Three-index inequalities that P, Q and G leave violated

Example 1: CuCl₂⁻ (singlet), in 6-31G

CuCl₂⁻, linear at the metal. Its nuclei are fixed at these points, in Å:
Cu 0 0 0
Cl2 0 0 2.13
Cl3 0 0 −2.13
We keep 26 electrons in 34 localized RHF/6-31G orbitals, and freeze 38 core electrons. Filled in Hartree–Fock: 1 = dyz(Cu), 2 = dxz(Cu), 3 = dxy(Cu), 4 = dx²−y²(Cu), 5 = dz²(Cu), 6 = s(Cl2), 7 = pz(Cl2), 8 = px(Cl2), 9 = py(Cl2), 10 = s(Cl3), 11 = pz(Cl3), 12 = px(Cl3), 13 = py(Cl3). Empty: 14 = s(Cu). Outer (empty, and beyond the valence shells): 15–26 = s, px, py, pz, px′, py′, pz′, dxy, dyz, dz², dxz, dx²−y² on Cu; 27–30 = s, px, py, pz on Cl2; 31–34 = s, px, py, pz on Cl3.

H is the Hamiltonian in these orbitals, defined by its integrals rounded to doubles, and E₀ is its lowest singlet energy, in this finite basis and not the continuum. Energies are in millihartree, measured from the Hartree–Fock energy, rounded to −2557.75279 hartree. Hartree–Fock means the solution that our iterations reach, which need not be the lowest. Bounds are proved, rounding errors included, and other numbers are only computed. The bounds are rounded outwards, and the windows between them come from the printed numbers. A solve can stop short of its optimum, usually by under 0.1 millihartree, so two solves of the same program can differ slightly.

A lower bound L comes from a semidefinite program that writes H − L as a sum of squares, plus terms that vanish at this electron number and spin. The P, Q and G conditions supply the squares O†O in which O is a sum of terms a_p a_q (P), of terms a†_p a†_q (Q), or of terms a†_p a_q and a constant (G). The T2′ condition supplies (C + u)†(C + u) + (C + v)(C + v)†, whose three-body parts cancel. Here C is a sum of cubic terms a†_p a_q a_r, and u and v are sums of single annihilators. The T1 condition supplies C†C + CC† with C a sum of terms a_p a_q a_r. For a singlet, T1 and T2′ each split by the spin of C, into a doublet and a quartet part. The quartet part of T2′ has no u or v, so it is plain T2. The dual program minimizes the energy over one- and two-electron density matrices that give the vanishing terms a zero mean and no allowed square a negative one. No real state need have these relaxed density matrices. A square's mean is a quadratic form in its coefficients, so each condition says that this form's matrix has no negative eigenvalue. To write it, we normal-order the terms with respect to Hartree–Fock, and count distinct products of spin-orbital operators as orthonormal.

An upper bound comes from a trial state, for which we try two or more choices of orbitals and starting point, suggested by a rough solve with the whole T2′ doublet, and keep the most promising. Apart from the bound, we compute the state's second-order perturbation correction, from a random sample of its terms if there are too many to sum.

A selected-CI trial state of about 1 million determinants in localized orbitals gives E₀ ≤ −315.3, and second-order perturbation theory would lower its energy by 3.1. P, Q and G give E₀ ≥ −393.0, so the window between the bounds is 77.7 wide.

We show by hand that no state has the relaxed density matrices of P, Q and G. Any C that is cubic in creators and annihilators has {C†, C} = C†C + CC† ≥ 0, and this anticommutator is at most a two-electron operator. To find short C that violate it, we take the terms that weigh most in the lowest eigenvectors of the T1 and T2 matrices, up to 900 for each spin and symmetry, and run a beam search over sums of up to four of them. Here are a few, picked for both violation and variety, with their coefficients rounded to integers. Spin orbitals are written as an orbital's number and a spin, n is a†a, and means are in thousandths. Everything is real, so ⟨{B†, A}⟩ = ⟨{A†, B}⟩.

Inequality 1 is of type T1, on 3 = dxy(Cu), 5 = dz²(Cu) and 22 = outer dxy(Cu).
Let C = a22↑ a5↑ a3↑.
{C†, C} = 1 − n3↑ − n5↑ − n22↑ + n3↑ n5↑ + n3↑ n22↑ + n5↑ n22↑
operator | trial state | relaxed
n3↑ | 993.31 | 984.50
n5↑ | 954.32 | 928.02
n22↑ | 5.51 | 6.44
n3↑ n5↑ | 948.42 | 913.27
n3↑ n22↑ | 0.22 | 0.03
n5↑ n22↑ | 4.65 | 4.82
At the relaxed density matrices:
⟨{C†, C}⟩ = 1000 − 984.50 − 928.02 − 6.44 + 913.27 + 0.03 + 4.82 = −0.84
That is negative, where the trial state gives 0.15. Imposing T1 on this triple of orbitals, with every choice of spins, raises the lower bound by 0.03.

Inequality 2 is of type T2, on 1 = dyz(Cu) and 23 = outer dyz(Cu).
Let C = a†23↓ a23↑ a1↑.
{C†, C} = n23↓ + n1↑ n23↑ − n1↑ n23↓ − n23↑ n23↓
operator | trial state | relaxed
n23↓ | 5.52 | 6.57
n1↑ n23↑ | 0.30 | 0.06
n1↑ n23↓ | 4.41 | 4.21
n23↑ n23↓ | 1.05 | 3.00
At the relaxed density matrices:
⟨{C†, C}⟩ = 6.57 + 0.06 − 4.21 − 3.00 = −0.58
That is negative, where the trial state gives 0.36. Imposing T2′ on this triple of orbitals, with every choice of spins and any u and v, raises the lower bound by 0.02.

Inequality 3 is of type T1, on 3 = dxy(Cu), 5 = dz²(Cu) and 22 = outer dxy(Cu).
Let A = a5↑ a3↑ a22↓ and B = a22↑ a5↑ a3↓.
{A†, A} = 1 − n3↑ − n5↑ − n22↓ + n3↑ n5↑ + n3↑ n22↓ + n5↑ n22↓
{B†, B} = 1 − n5↑ − n22↑ − n3↓ + n5↑ n22↑ + n3↓ n5↑ + n3↓ n22↑
{A†, B} = −a†3↑ a†22↓ a3↓ a22↑
operator | trial state | relaxed
n3↑ | 993.31 | 984.50
n5↑ | 954.32 | 928.02
n22↓ | 5.51 | 6.44
n3↑ n5↑ | 948.42 | 913.27
n3↑ n22↓ | 4.36 | 4.04
n5↑ n22↓ | 4.37 | 4.17
a†3↑ a†22↓ a3↓ a22↑ | 4.14 | 4.01
n22↑ | 5.51 | 6.44
n3↓ | 993.31 | 984.50
n5↑ n22↑ | 4.65 | 4.82
n3↓ n5↑ | 949.16 | 915.12
n3↓ n22↑ | 4.36 | 4.04
At the relaxed density matrices:
⟨{A†, A}⟩ = 1000 − 984.50 − 928.02 − 6.44 + 913.27 + 4.04 + 4.17 = 2.52
⟨{B†, B}⟩ = 1000 − 928.02 − 6.44 − 984.50 + 4.82 + 915.12 + 4.04 = 5.02
⟨{A†, B}⟩ = −4.01
Take C = 3A + 2B. Then ⟨{C†, C}⟩ = 9·2.52 + 4·5.02 − 12·4.01 = −5.36.
That is negative, where the trial state gives 6.53. Imposing T1 on these triples of orbitals, with every choice of spins, raises the lower bound by 0.03.

Inequality 4 is of type T1, on 1 = dyz(Cu), 2 = dxz(Cu), 18 = outer pz(Cu) and 21 = outer pz′(Cu).
Let A = a18↑ a2↑ a1↑ and B = a21↑ a2↑ a1↑.
{A†, A} = 1 − n1↑ − n2↑ − n18↑ + n1↑ n2↑ + n1↑ n18↑ + n2↑ n18↑
{B†, B} = 1 − n1↑ − n2↑ − n21↑ + n1↑ n2↑ + n1↑ n21↑ + n2↑ n21↑
{A†, B} = −a†18↑ a21↑ + n1↑ a†18↑ a21↑ + n2↑ a†18↑ a21↑
operator | trial state | relaxed
n1↑ | 993.71 | 985.16
n2↑ | 993.71 | 985.16
n18↑ | 2.82 | 5.96
n1↑ n2↑ | 987.86 | 971.08
n1↑ n18↑ | 2.51 | 2.49
n2↑ n18↑ | 2.51 | 2.49
a†18↑ a21↑ | −0.82 | −1.39
n1↑ a†18↑ a21↑ | −0.71 | 0.06
n2↑ a†18↑ a21↑ | −0.71 | 0.06
n21↑ | 1.11 | 3.25
n1↑ n21↑ | 1.06 | 2.15
n2↑ n21↑ | 1.06 | 2.15
At the relaxed density matrices:
⟨{A†, A}⟩ = 1000 − 985.16 − 985.16 − 5.96 + 971.08 + 2.49 + 2.49 = −0.22
⟨{B†, B}⟩ = 1000 − 985.16 − 985.16 − 3.25 + 971.08 + 2.15 + 2.15 = 1.81
⟨{A†, B}⟩ = 1.39 + 0.06 + 0.06 = 1.51
Take C = 2A − B. Then ⟨{C†, C}⟩ = −4·0.22 + 1.81 − 4·1.51 = −5.11.
That is negative, where the trial state gives 14.41. Imposing T1 on these triples of orbitals, with every choice of spins, raises the lower bound by 0.02.

Inequality 5 is of type T1, on 4 = dx²−y²(Cu), 5 = dz²(Cu), 15 = outer s(Cu) and 26 = outer dx²−y²(Cu).
Let A = a26↑ a5↑ a4↑ and B = a26↑ a15↑ a4↑.
{A†, A} = 1 − n4↑ − n5↑ − n26↑ + n4↑ n5↑ + n4↑ n26↑ + n5↑ n26↑
{B†, B} = 1 − n4↑ − n15↑ − n26↑ + n4↑ n15↑ + n4↑ n26↑ + n15↑ n26↑
{A†, B} = −a†5↑ a15↑ + n4↑ a†5↑ a15↑ + n26↑ a†5↑ a15↑
operator | trial state | relaxed
n4↑ | 993.30 | 984.50
n5↑ | 954.32 | 928.02
n26↑ | 5.51 | 6.44
n4↑ n5↑ | 948.41 | 913.27
n4↑ n26↑ | 0.22 | 0.03
n5↑ n26↑ | 4.65 | 4.82
a†5↑ a15↑ | −32.42 | −36.74
n4↑ a†5↑ a15↑ | −32.34 | −36.39
n26↑ a†5↑ a15↑ | −0.09 | −0.05
n15↑ | 4.79 | 11.41
n4↑ n15↑ | 4.70 | 8.99
n15↑ n26↑ | 0.03 | 0.95
At the relaxed density matrices:
⟨{A†, A}⟩ = 1000 − 984.50 − 928.02 − 6.44 + 913.27 + 0.03 + 4.82 = −0.84
⟨{B†, B}⟩ = 1000 − 984.50 − 11.41 − 6.44 + 8.99 + 0.03 + 0.95 = 7.62
⟨{A†, B}⟩ = 36.74 − 36.39 − 0.05 = 0.30
Take C = 15A − B. Then ⟨{C†, C}⟩ = −225·0.84 + 7.62 − 30·0.30 = −190.38.
That is negative, where the trial state gives 35.40. Imposing T1 on these triples of orbitals, with every choice of spins, raises the lower bound by 0.03.

Inequality 6 is of type T2, on 3 = dxy(Cu), 4 = dx²−y²(Cu), 22 = outer dxy(Cu) and 26 = outer dx²−y²(Cu).
Let A = a†26↓ a22↑ a3↑, B = a†22↓ a22↑ a4↑ and D = a†22↓ a26↑ a3↑.
{A†, A} = n26↓ + n3↑ n22↑ − n3↑ n26↓ − n22↑ n26↓
{B†, B} = n22↓ + n4↑ n22↑ − n4↑ n22↓ − n22↑ n22↓
{D†, D} = n22↓ + n3↑ n26↑ − n3↑ n22↓ − n22↓ n26↑
{A†, B} = −a†3↑ a†22↓ a26↓ a4↑
{A†, D} = −a†22↑ a†22↓ a26↓ a26↑
{B†, D} = a†4↑ a†22↑ a26↑ a3↑
operator | trial state | relaxed
n26↓ | 5.51 | 6.44
n3↑ n22↑ | 0.22 | 0.03
n3↑ n26↓ | 4.77 | 5.25
n22↑ n26↓ | 0.74 | 1.19
a†3↑ a†22↓ a26↓ a4↑ | −0.10 | −0.19
a†22↑ a†22↓ a26↓ a26↑ | 0.17 | 1.26
n22↓ | 5.51 | 6.44
n4↑ n22↑ | 4.90 | 5.60
n4↑ n22↓ | 4.77 | 5.25
n22↑ n22↓ | 1.07 | 2.58
a†4↑ a†22↑ a26↑ a3↑ | −4.67 | −5.60
n3↑ n26↑ | 4.90 | 5.60
n3↑ n22↓ | 4.36 | 4.04
n22↓ n26↑ | 0.74 | 1.19
At the relaxed density matrices:
⟨{A†, A}⟩ = 6.44 + 0.03 − 5.25 − 1.19 = 0.03
⟨{B†, B}⟩ = 6.44 + 5.60 − 5.25 − 2.58 = 4.21
⟨{D†, D}⟩ = 6.44 + 5.60 − 4.04 − 1.19 = 6.81
⟨{A†, B}⟩ = 0.19
⟨{A†, D}⟩ = −1.26
⟨{B†, D}⟩ = −5.60
Take C = A + B + D. Then ⟨{C†, C}⟩ = 0.03 + 4.21 + 6.81 + 2·0.19 − 2·1.26 − 2·5.60 = −2.29.
That is negative, where the trial state gives 0.62. Imposing T2′ on these triples of orbitals, with every choice of spins and any u and v, raises the lower bound by 0.17.

Inequality 7 is of type T1, on 4 = dx²−y²(Cu), 5 = dz²(Cu), 11 = pz(Cl3) and 26 = outer dx²−y²(Cu).
Let A = a26↑ a4↑ a5↓, B = a26↑ a5↑ a4↓, D = a5↑ a4↑ a26↓ and F = a26↑ a4↑ a11↓.
{A†, A} = 1 − n4↑ − n26↑ − n5↓ + n4↑ n26↑ + n4↑ n5↓ + n5↓ n26↑
{B†, B} = 1 − n5↑ − n26↑ − n4↓ + n5↑ n26↑ + n4↓ n5↑ + n4↓ n26↑
{D†, D} = 1 − n4↑ − n5↑ − n26↓ + n4↑ n5↑ + n4↑ n26↓ + n5↑ n26↓
{F†, F} = 1 − n4↑ − n26↑ − n11↓ + n4↑ n26↑ + n4↑ n11↓ + n11↓ n26↑
{A†, B} = a†4↑ a†5↓ a4↓ a5↑
{A†, D} = a†26↑ a†5↓ a26↓ a5↑
{A†, F} = −a†5↓ a11↓ + n4↑ a†5↓ a11↓ + n26↑ a†5↓ a11↓
{B†, D} = −a†26↑ a†4↓ a26↓ a4↑
{B†, F} = a†5↑ a†4↓ a11↓ a4↑
{D†, F} = a†5↑ a†26↓ a11↓ a26↑
operator | trial state | relaxed
n4↑ | 993.30 | 984.50
n26↑ | 5.51 | 6.44
n5↓ | 954.32 | 928.02
n4↑ n26↑ | 0.22 | 0.03
n4↑ n5↓ | 949.15 | 915.12
n5↓ n26↑ | 4.37 | 4.17
a†4↑ a†5↓ a4↓ a5↑ | 0.74 | 1.84
a†26↑ a†5↓ a26↓ a5↑ | −0.28 | −0.65
a†5↓ a11↓ | 1.52 | 3.94
n4↑ a†5↓ a11↓ | 1.44 | 3.24
n26↑ a†5↓ a11↓ | −0.06 | 0.14
n5↑ | 954.32 | 928.02
n4↓ | 993.30 | 984.50
n5↑ n26↑ | 4.65 | 4.82
n4↓ n5↑ | 949.15 | 915.12
n4↓ n26↑ | 4.36 | 4.04
a†26↑ a†4↓ a26↓ a4↑ | 4.14 | 4.01
a†5↑ a†4↓ a11↓ a4↑ | −0.11 | 0.13
n26↓ | 5.51 | 6.44
n4↑ n5↑ | 948.41 | 913.27
n4↑ n26↓ | 4.36 | 4.04
n5↑ n26↓ | 4.37 | 4.17
a†5↑ a†26↓ a11↓ a26↑ | −0.03 | −0.05
n11↓ | 988.97 | 981.70
n4↑ n11↓ | 982.42 | 970.37
n11↓ n26↑ | 5.45 | 4.51
At the relaxed density matrices:
⟨{A†, A}⟩ = 1000 − 984.50 − 6.44 − 928.02 + 0.03 + 915.12 + 4.17 = 0.36
⟨{B†, B}⟩ = 1000 − 928.02 − 6.44 − 984.50 + 4.82 + 915.12 + 4.04 = 5.02
⟨{D†, D}⟩ = 1000 − 984.50 − 928.02 − 6.44 + 913.27 + 4.04 + 4.17 = 2.52
⟨{F†, F}⟩ = 1000 − 984.50 − 6.44 − 981.70 + 0.03 + 970.37 + 4.51 = 2.27
⟨{A†, B}⟩ = 1.84
⟨{A†, D}⟩ = −0.65
⟨{A†, F}⟩ = −3.94 + 3.24 + 0.14 = −0.56
⟨{B†, D}⟩ = −4.01
⟨{B†, F}⟩ = 0.13
⟨{D†, F}⟩ = −0.05
Take C = 3A − 3B − 3D + F. Then ⟨{C†, C}⟩ = 9·0.36 + 9·5.02 + 9·2.52 + 2.27 − 18·1.84 + 18·0.65 − 6·0.56 − 18·4.01 − 6·0.13 + 6·0.05 = −24.07.
That is negative, where the trial state gives 4.36. Imposing T1 on these triples of orbitals, with every choice of spins, raises the lower bound by 0.04.

Now we try longer operators. For each condition below we find the lowest eigenvector of its whole matrix at the relaxed density matrices of P, Q and G. We rank its cubic terms by their squared coefficient times their diagonal element's height above that eigenvalue. We take the highest, with every choice of spins on the same orbitals, and impose the condition on those alone, with any u and v for T2′. The eigenvalues are those of that smaller matrix, in thousandths. A negative eigenvalue is a violation, and any above −0.05 is shown as 0.

T1 doublet:
cubic terms | lowest eigenvalue | fifth | E₀ ≥ | gain
12 | 0 | 0 | −393.0 | 0.0
41 | 0 | 0 | −393.0 | 0.0
138 | −3.8 | 0 | −392.8 | 0.2
414 | −5.8 | −1.5 | −392.3 | 0.7
1354 | −7.2 | −3.8 | −388.0 | 5.0
13090 (all) | −7.4 | −5.9 | −373.8 | 19.2

T2 quartet:
cubic terms | lowest eigenvalue | fifth | E₀ ≥ | gain
10 | 0 | 0 | −393.0 | 0.0
30 | 0 | 0 | −393.0 | 0.0
100 | −3.1 | 0 | −392.9 | 0.1
300 | −5.3 | −1.2 | −392.5 | 0.5
1000 | −6.5 | −3.0 | −390.7 | 2.3
19074 (all) | −6.9 | −6.4 | −368.2 | 24.8

T2′ doublet:
cubic terms | lowest eigenvalue | fifth | E₀ ≥ | gain
13 | 0 | 0 | −393.0 | 0.0
46 | −5.9 | 0 | −392.9 | 0.1
162 | −18.5 | 0 | −391.8 | 1.2
487 | −28.8 | −2.8 | −388.7 | 4.3
1502 | −35.4 | −8.5 | −381.5 | 11.5
4180 | −38.6 | −16.1 | −359.5 | 33.5
39304 (all) | −39.2 | −26.0 | −321.7 | 71.3

Example 2: CuCl₂⁻ with its Cu–Cl3 bond stretched to 3.60 Å (singlet), in 6-31G

The definitions and methods carry over from above, with every symbol now referring to this example.

CuCl₂⁻, linear at the metal, with its Cu–Cl3 bond stretched from 2.13 to 3.60 Å. Its nuclei are fixed at these points, in Å:
Cu 0 0 0.397
Cl2 0 0 2.527
Cl3 0 0 −3.203
We keep 26 electrons in 34 localized RHF/6-31G orbitals, and freeze 38 core electrons. Filled in Hartree–Fock: 1 = dyz(Cu), 2 = dxz(Cu), 3 = dxy(Cu), 4 = dx²−y²(Cu), 5 = dz²(Cu), 6 = s(Cl2), 7 = pz(Cl2), 8 = px(Cl2), 9 = py(Cl2), 10 = s(Cl3), 11 = pz(Cl3), 12 = px(Cl3), 13 = py(Cl3). Empty: 14 = s(Cu). Outer (empty, and beyond the valence shells): 15–26 = s, px, py, pz, px′, py′, pz′, dxy, dyz, dz², dxz, dx²−y² on Cu; 27–30 = s, px, py, pz on Cl2; 31–34 = s, px, py, pz on Cl3.

Energies are in millihartree, measured from the Hartree–Fock energy, rounded to −2557.70568 hartree.

A selected-CI trial state of about 1 million determinants in localized orbitals gives E₀ ≤ −302.0, and second-order perturbation theory would lower its energy by 2.6. P, Q and G give E₀ ≥ −369.2, so the window between the bounds is 67.2 wide.

Inequality 1 is of type T1, on 4 = dx²−y²(Cu), 5 = dz²(Cu) and 26 = outer dx²−y²(Cu).
Let C = a26↑ a5↑ a4↑.
{C†, C} = 1 − n4↑ − n5↑ − n26↑ + n4↑ n5↑ + n4↑ n26↑ + n5↑ n26↑
operator | trial state | relaxed
n4↑ | 993.29 | 980.08
n5↑ | 948.93 | 896.52
n26↑ | 5.60 | 6.54
n4↑ n5↑ | 943.00 | 877.24
n4↑ n26↑ | 0.23 | 0.03
n5↑ n26↑ | 4.73 | 4.94
At the relaxed density matrices:
⟨{C†, C}⟩ = 1000 − 980.08 − 896.52 − 6.54 + 877.24 + 0.03 + 4.94 = −0.93
That is negative, where the trial state gives 0.14. Imposing T1 on this triple of orbitals, with every choice of spins, raises the lower bound by 0.05.

Inequality 2 is of type T2, on 5 = dz²(Cu), 11 = pz(Cl3) and 14 = s(Cu).
Let A = a†11↓ a14↑ a5↑ and B = a†11↓ a11↑ a5↑.
{A†, A} = n11↓ + n5↑ n14↑ − n5↑ n11↓ − n11↓ n14↑
{B†, B} = n11↓ + n5↑ n11↑ − n5↑ n11↓ − n11↑ n11↓
{A†, B} = n5↑ a†14↑ a11↑ − n11↓ a†14↑ a11↑
operator | trial state | relaxed
n11↓ | 986.95 | 959.72
n5↑ n14↑ | 11.80 | 80.27
n5↑ n11↓ | 937.57 | 874.49
n11↓ n14↑ | 50.48 | 162.19
n5↑ a†14↑ a11↑ | 35.59 | 80.85
n11↓ a†14↑ a11↑ | 37.44 | 90.85
n5↑ n11↑ | 936.60 | 868.63
n11↑ n11↓ | 978.64 | 933.55
At the relaxed density matrices:
⟨{A†, A}⟩ = 959.72 + 80.27 − 874.49 − 162.19 = 3.31
⟨{B†, B}⟩ = 959.72 + 868.63 − 874.49 − 933.55 = 20.31
⟨{A†, B}⟩ = 80.85 − 90.85 = −10.00
Take C = 2A + B. Then ⟨{C†, C}⟩ = 4·3.31 + 20.31 − 4·10.00 = −6.45.
That is negative, where the trial state gives 42.74. Imposing T2′ on these triples of orbitals, with every choice of spins and any u and v, raises the lower bound by less than 0.01.

Inequality 3 is of type T1, on 11 = pz(Cl3), 14 = s(Cu), 18 = outer pz(Cu) and 34 = outer pz(Cl3).
Let A = a18↑ a14↑ a11↑ and B = a34↑ a14↑ a11↑.
{A†, A} = 1 − n11↑ − n14↑ − n18↑ + n11↑ n14↑ + n11↑ n18↑ + n14↑ n18↑
{B†, B} = 1 − n11↑ − n14↑ − n34↑ + n11↑ n14↑ + n11↑ n34↑ + n14↑ n34↑
{A†, B} = −a†18↑ a34↑ + n11↑ a†18↑ a34↑ + n14↑ a†18↑ a34↑
operator | trial state | relaxed
n11↑ | 986.9 | 959.7
n14↑ | 53.3 | 179.2
n18↑ | 3.6 | 11.0
n11↑ n14↑ | 48.2 | 146.4
n11↑ n18↑ | 2.3 | 1.7
n14↑ n18↑ | 0.3 | 1.6
a†18↑ a34↑ | −2.2 | −3.5
n11↑ a†18↑ a34↑ | −0.4 | −0.1
n14↑ a†18↑ a34↑ | −0.1 | −0.2
n34↑ | 6.3 | 7.8
n11↑ n34↑ | 0.7 | 0.4
n14↑ n34↑ | 0.3 | 0.7
At the relaxed density matrices:
⟨{A†, A}⟩ = 1000 − 959.7 − 179.2 − 11.0 + 146.4 + 1.7 + 1.6 = −0.2
⟨{B†, B}⟩ = 1000 − 959.7 − 179.2 − 7.8 + 146.4 + 0.4 + 0.7 = 0.8
⟨{A†, B}⟩ = 3.5 − 0.1 − 0.2 = 3.2
Take C = A − B. Then ⟨{C†, C}⟩ = −0.2 + 0.8 − 2·3.2 = −5.8.
That is negative, where the trial state gives 6.3. Imposing T1 on these triples of orbitals, with every choice of spins, raises the lower bound by 0.03.

Inequality 4 is of type T1, on 4 = dx²−y²(Cu), 5 = dz²(Cu), 14 = s(Cu) and 26 = outer dx²−y²(Cu).
Let A = a5↑ a4↑ a26↓, B = a26↑ a5↑ a4↓ and D = a14↑ a4↑ a26↓.
{A†, A} = 1 − n4↑ − n5↑ − n26↓ + n4↑ n5↑ + n4↑ n26↓ + n5↑ n26↓
{B†, B} = 1 − n5↑ − n26↑ − n4↓ + n5↑ n26↑ + n4↓ n5↑ + n4↓ n26↑
{D†, D} = 1 − n4↑ − n14↑ − n26↓ + n4↑ n14↑ + n4↑ n26↓ + n14↑ n26↓
{A†, B} = −a†4↑ a†26↓ a4↓ a26↑
{A†, D} = −a†5↑ a14↑ + n4↑ a†5↑ a14↑ + n26↓ a†5↑ a14↑
{B†, D} = 0
operator | trial state | relaxed
n4↑ | 993.29 | 980.08
n5↑ | 948.93 | 896.52
n26↓ | 5.60 | 6.54
n4↑ n5↑ | 943.00 | 877.24
n4↑ n26↓ | 4.43 | 3.99
n5↑ n26↓ | 4.43 | 4.30
a†4↑ a†26↓ a4↓ a26↑ | 4.20 | 3.96
a†5↑ a14↑ | −139.90 | −144.57
n4↑ a†5↑ a14↑ | −139.41 | −142.75
n26↓ a†5↑ a14↑ | −0.43 | 0.24
n26↑ | 5.60 | 6.54
n4↓ | 993.29 | 980.08
n5↑ n26↑ | 4.73 | 4.94
n4↓ n5↑ | 943.72 | 878.93
n4↓ n26↑ | 4.43 | 3.99
n14↑ | 53.28 | 179.20
n4↑ n14↑ | 52.51 | 175.14
n14↑ n26↓ | 0.72 | 3.40
At the relaxed density matrices:
⟨{A†, A}⟩ = 1000 − 980.08 − 896.52 − 6.54 + 877.24 + 3.99 + 4.30 = 2.39
⟨{B†, B}⟩ = 1000 − 896.52 − 6.54 − 980.08 + 4.94 + 878.93 + 3.99 = 4.72
⟨{D†, D}⟩ = 1000 − 980.08 − 179.20 − 6.54 + 175.14 + 3.99 + 3.40 = 16.71
⟨{A†, B}⟩ = −3.96
⟨{A†, D}⟩ = 144.57 − 142.75 + 0.24 = 2.06
Take C = 5A + 4B − D. Then ⟨{C†, C}⟩ = 25·2.39 + 16·4.72 + 16.71 − 40·3.96 − 10·2.06 = −27.02.
That is negative, where the trial state gives 18.85. Imposing T1 on these triples of orbitals, with every choice of spins, raises the lower bound by 0.09.

Inequality 5 is of type T2, on 4 = dx²−y²(Cu), 16 = outer px(Cu), 17 = outer py(Cu), 20 = outer py′(Cu), 22 = outer dxy(Cu) and 26 = outer dx²−y²(Cu).
Let A = a†22↑ a26↑ a4↑, B = a†16↑ a20↑ a4↑ and D = a†16↑ a17↑ a4↑.
{A†, A} = n22↑ − n4↑ n22↑ + n4↑ n26↑ − n22↑ n26↑
{B†, B} = n16↑ − n4↑ n16↑ + n4↑ n20↑ − n16↑ n20↑
{D†, D} = n16↑ − n4↑ n16↑ + n4↑ n17↑ − n16↑ n17↑
{A†, B} = a†16↑ a†26↑ a22↑ a20↑
{A†, D} = a†16↑ a†26↑ a22↑ a17↑
{B†, D} = n4↑ a†20↑ a17↑ − n16↑ a†20↑ a17↑
operator | trial state | relaxed
n22↑ | 5.60 | 6.54
n4↑ n22↑ | 4.98 | 5.68
n4↑ n26↑ | 0.23 | 0.03
n22↑ n26↑ | 0.60 | 1.42
a†16↑ a†26↑ a22↑ a20↑ | 0.00 | 0.40
a†16↑ a†26↑ a22↑ a17↑ | 0.00 | −0.94
n16↑ | 4.85 | 17.09
n4↑ n16↑ | 4.45 | 12.81
n4↑ n20↑ | 0.82 | 2.43
n16↑ n20↑ | 0.02 | 0.69
n4↑ a†20↑ a17↑ | 0.58 | 3.46
n16↑ a†20↑ a17↑ | −0.01 | −1.02
n4↑ n17↑ | 4.45 | 12.81
n16↑ n17↑ | 0.12 | 3.58
At the relaxed density matrices:
⟨{A†, A}⟩ = 6.54 − 5.68 + 0.03 − 1.42 = −0.53
⟨{B†, B}⟩ = 17.09 − 12.81 + 2.43 − 0.69 = 6.02
⟨{D†, D}⟩ = 17.09 − 12.81 + 12.81 − 3.58 = 13.51
⟨{A†, B}⟩ = 0.40
⟨{A†, D}⟩ = −0.94
⟨{B†, D}⟩ = 3.46 + 1.02 = 4.48
Take C = 5A − B + D. Then ⟨{C†, C}⟩ = −25·0.53 + 6.02 + 13.51 − 10·0.40 − 10·0.94 − 2·4.48 = −16.08.
That is negative, where the trial state gives 11.00. Imposing T2′ on these triples of orbitals, with every choice of spins and any u and v, raises the lower bound by 0.08.

Inequality 6 is of type T2, on 3 = dxy(Cu), 4 = dx²−y²(Cu), 22 = outer dxy(Cu) and 26 = outer dx²−y²(Cu).
Let A = a†26↓ a22↑ a4↑, B = a†22↓ a26↑ a4↑, D = a†26↓ a26↑ a3↑ and F = a†22↓ a22↑ a3↑.
{A†, A} = n26↓ + n4↑ n22↑ − n4↑ n26↓ − n22↑ n26↓
{B†, B} = n22↓ + n4↑ n26↑ − n4↑ n22↓ − n22↓ n26↑
{D†, D} = n26↓ + n3↑ n26↑ − n3↑ n26↓ − n26↑ n26↓
{F†, F} = n22↓ + n3↑ n22↑ − n3↑ n22↓ − n22↑ n22↓
{A†, B} = −a†22↑ a†22↓ a26↓ a26↑
{A†, D} = a†4↑ a†22↑ a26↑ a3↑
{A†, F} = −a†4↑ a†22↓ a26↓ a3↑
{B†, D} = −a†4↑ a†26↓ a22↓ a3↑
{B†, F} = a†4↑ a†26↑ a22↑ a3↑
{D†, F} = −a†26↑ a†22↓ a26↓ a22↑
operator | trial state | relaxed
n26↓ | 5.60 | 6.54
n4↑ n22↑ | 4.98 | 5.68
n4↑ n26↓ | 4.43 | 3.99
n22↑ n26↓ | 0.75 | 1.36
a†22↑ a†22↓ a26↓ a26↑ | 0.17 | 1.58
a†4↑ a†22↑ a26↑ a3↑ | −4.74 | −5.68
a†4↑ a†22↓ a26↓ a3↑ | −0.30 | −1.10
n22↓ | 5.60 | 6.54
n4↑ n26↑ | 0.23 | 0.03
n4↑ n22↓ | 4.84 | 5.31
n22↓ n26↑ | 0.75 | 1.36
a†4↑ a†26↓ a22↓ a3↑ | −0.10 | −0.22
a†4↑ a†26↑ a22↑ a3↑ | −0.01 | 0.03
n3↑ n26↑ | 4.98 | 5.68
n3↑ n26↓ | 4.84 | 5.31
n26↑ n26↓ | 1.09 | 2.88
a†26↑ a†22↓ a26↓ a22↑ | 0.15 | −0.06
n3↑ n22↑ | 0.23 | 0.03
n3↑ n22↓ | 4.43 | 3.99
n22↑ n22↓ | 1.09 | 2.88
At the relaxed density matrices:
⟨{A†, A}⟩ = 6.54 + 5.68 − 3.99 − 1.36 = 6.87
⟨{B†, B}⟩ = 6.54 + 0.03 − 5.31 − 1.36 = −0.10
⟨{D†, D}⟩ = 6.54 + 5.68 − 5.31 − 2.88 = 4.03
⟨{F†, F}⟩ = 6.54 + 0.03 − 3.99 − 2.88 = −0.30
⟨{A†, B}⟩ = −1.58
⟨{A†, D}⟩ = −5.68
⟨{A†, F}⟩ = 1.10
⟨{B†, D}⟩ = 0.22
⟨{B†, F}⟩ = 0.03
⟨{D†, F}⟩ = 0.06
Take C = A + B + D − F. Then ⟨{C†, C}⟩ = 6.87 − 0.10 + 4.03 − 0.30 − 2·1.58 − 2·5.68 − 2·1.10 + 2·0.22 − 2·0.03 − 2·0.06 = −5.96.
That is negative, where the trial state gives 0.70. Imposing T2′ on these triples of orbitals, with every choice of spins and any u and v, raises the lower bound by 0.50.

Now we try longer operators.

T1 doublet:
cubic terms | lowest eigenvalue | fifth | E₀ ≥ | gain
14 | 0 | 0 | −369.2 | 0.0
41 | −1.4 | 0 | −369.2 | 0.0
132 | −4.8 | −0.4 | −369.1 | 0.1
397 | −6.8 | −2.8 | −368.9 | 0.3
1291 | −7.8 | −4.9 | −366.4 | 2.8
13090 (all) | −8.0 | −7.1 | −352.4 | 16.8

T1 quartet:
cubic terms | lowest eigenvalue | fifth | E₀ ≥ | gain
10 | −4.9 | 0 | −369.1 | 0.1
30 | −6.4 | 0 | −369.0 | 0.2
100 | −7.2 | −1.7 | −368.8 | 0.4
300 | −7.5 | −2.9 | −368.5 | 0.7
5984 (all) | −7.6 | −4.5 | −361.2 | 8.0

T2′ doublet:
cubic terms | lowest eigenvalue | fifth | E₀ ≥ | gain
15 | 0 | 0 | −369.2 | 0.0
44 | 0 | 0 | −369.2 | 0.0
160 | −16.2 | 0 | −368.3 | 0.9
462 | −27.5 | −2.9 | −366.3 | 2.9
1491 | −34.7 | −10.6 | −359.7 | 9.5
4076 | −38.2 | −16.4 | −337.7 | 31.5
39304 (all) | −38.9 | −25.9 | −308.0 | 61.2